The order of the levels of a one-electron model of Fe⁵⁺

In the continuum in three dimensions, H = −½∇² + V(r) in atomic units, with V(r) = −(6 + 20/(1 + 3.1(e^(1.4r) − 1)))/r. The parameters are round model values. A level's label starts with its number of radial nodes plus ℓ + 1. In what order do the bound levels come, as 21 spin-½ particles fill them, and how short a proof does each step have?

Bounds are rounded outwards (lower ones down, upper ones up), and each staircase's heights away from the curve that it bounds, sometimes with an extra margin. Gaps between levels come from the printed numbers.

At a fixed energy ε, w = √r times the radial function obeys w″ = Qw in the variable ln r, with Q = (ℓ + ½)² + 2r²(V − ε). By Sturm's theorem its zeros count the sector's levels below ε, and raising Q can only remove zeros. So a staircase above Q can prove that one level is below ε, and a staircase below Q that the next is above. The table lists consecutive levels from a validated integration, with the running number of states. It then gives the gap to the next level, between the middles of their intervals and relative to the lower one's binding energy, a separating ε, and the fewest steps found for the two staircases, with at most 60 each and round radii.

level | E between | states | gap | ε | steps
1s | −265.8 and −265.7 | 2 | 86% | −106 | 5 + 4
2s | −37.09 and −37.08 | 4 | 9.7% | – | none found
2p | −33.51 and −33.50 | 10 | 75% | −21 | 7 + 6
3s | −8.438 and −8.437 | 12 | 14% | – | none found
3p | −7.247 and −7.246 | 18 | 28% | −5.8 | 17 + 12
3d | −5.187 and −5.186 | 28 | 45% | −4 | 9 + 15
4s | −2.876 and −2.875 | 30 | 13% | – | none found
4p | −2.497 and −2.496 | 36 | 24% | −2.1 | 20 + 17
4d | −1.893 and −1.892 | 46 | – | – | –
In this model the 21 particles leave seven places free in 3d.

Two of these pairs of staircases are written out below. On a step of height ±k², let a be k times its length in ln r. Then y = w′/w becomes k(y + k tanh a)/(k + y tanh a) for +k², and k(y − k tan a)/(k + y tan a) for −k². A finite first step starts w at y = k, and the last step adds a zero if it's entered with y < −k. A wall is an infinitely high step, which starts w at zero or ends the count. Each row gives the radius where a step ends, its height (proved in interval arithmetic), a, the new y and the zeros so far. The proof itself uses unrounded a and y.

For 3p < −5.8, Q = 2.25 − 12r + 11.6r² − 400r/(31e^(1.4r) − 21), and a staircase above Q must give at least two zeros:
r | height | a | y | zeros
0.031 | 2.26 | – | 1.503 | 0
0.051 | 0.8 | 0.4453 | 1.103 | 0
0.07 | 0.01 | 0.03167 | 0.8196 | 0
0.089 | −0.65 | 0.1936 | 0.5516 | 0
0.11 | −1.24 | 0.2359 | 0.2537 | 0
0.135 | −1.83 | 0.2770 | −0.1243 | 0
0.16 | −2.44 | 0.2654 | −0.5610 | 0
0.195 | −2.97 | 0.3409 | −1.325 | 0
0.37 | −3.6 | 1.215 | 7.301 | 1
0.63 | −5.37 | 1.233 | 0.06984 | 1
0.74 | −4.73 | 0.3500 | −0.7157 | 1
0.85 | −3.77 | 0.2691 | −1.393 | 1
0.99 | −2.1 | 0.2209 | −2.191 | 1
1.15 | 0.37 | 0.09113 | −3.175 | 1
1.4 | 5.38 | 0.4563 | −5.260 | 1
1.95 | 21.25 | 1.527 | 27.80 | 2
∞ | wall | – | – | 2

For 3d > −5.8, Q = 6.25 − 12r + 11.6r² − 400r/(31e^(1.4r) − 21), and a staircase below Q must give no zeros:
r | height | a | y | zeros
0.12 | 1.91 | – | 1.382 | 0
0.165 | 0.93 | 0.3071 | 1.170 | 0
0.21 | 0.16 | 0.09646 | 0.9431 | 0
0.25 | −0.38 | 0.1075 | 0.7524 | 0
0.3 | −0.89 | 0.1720 | 0.5169 | 0
0.36 | −1.32 | 0.2095 | 0.2489 | 0
0.69 | −1.68 | 0.8433 | −0.9927 | 0
0.82 | −1.08 | 0.1794 | −1.429 | 0
0.97 | −0.07 | 0.04445 | −1.895 | 0
1.15 | 1.62 | 0.2167 | −2.380 | 0
1.45 | 4.36 | 0.4840 | −2.956 | 0
∞ | 10.54 | – | k ≈ 3.247 | 0

For 3d < −4, Q = 6.25 − 12r + 8r² − 400r/(31e^(1.4r) − 21), and a staircase above Q must give at least one zero:
r | height | a | y | zeros
0.15 | 6.26 | – | 2.502 | 0
0.245 | 1.16 | 0.5284 | 1.423 | 0
0.34 | −0.52 | 0.2363 | 0.8469 | 0
0.45 | −1.61 | 0.3557 | 0.3010 | 0
0.85 | −2.36 | 0.9770 | −1.531 | 0
1.05 | −1.21 | 0.2324 | −2.671 | 0
1.35 | 1.7 | 0.3277 | −6.418 | 0
2.25 | 18.47 | 2.195 | 4.872 | 1
∞ | wall | – | – | 1

For 4s > −4, Q = 0.25 − 12r + 8r² − 400r/(31e^(1.4r) − 21), and a staircase below Q must give at most three zeros:
r | height | a | y | zeros
0.0027 | 0.11 | – | 0.3317 | 0
0.0064 | −0.08 | 0.2441 | 0.2022 | 0
0.0105 | −0.28 | 0.2620 | 0.05468 | 0
0.016 | −0.54 | 0.3095 | −0.1761 | 0
0.023 | −0.86 | 0.3365 | −0.5362 | 0
0.032 | −1.25 | 0.3692 | −1.190 | 0
0.047 | −1.85 | 0.5229 | −3.980 | 0
0.115 | −4.01 | 1.792 | 0.5010 | 1
0.15 | −4.85 | 0.5852 | −0.8326 | 1
0.205 | −5.92 | 0.7600 | −4.662 | 1
1.1 | −8.82 | 4.990 | 0.8866 | 3
1.35 | −6.84 | 0.5356 | −0.5540 | 3
1.6 | −4.31 | 0.3527 | −1.462 | 3
2.05 | −0.84 | 0.2271 | −2.651 | 3
∞ | 7.71 | – | k ≈ 2.777 | 3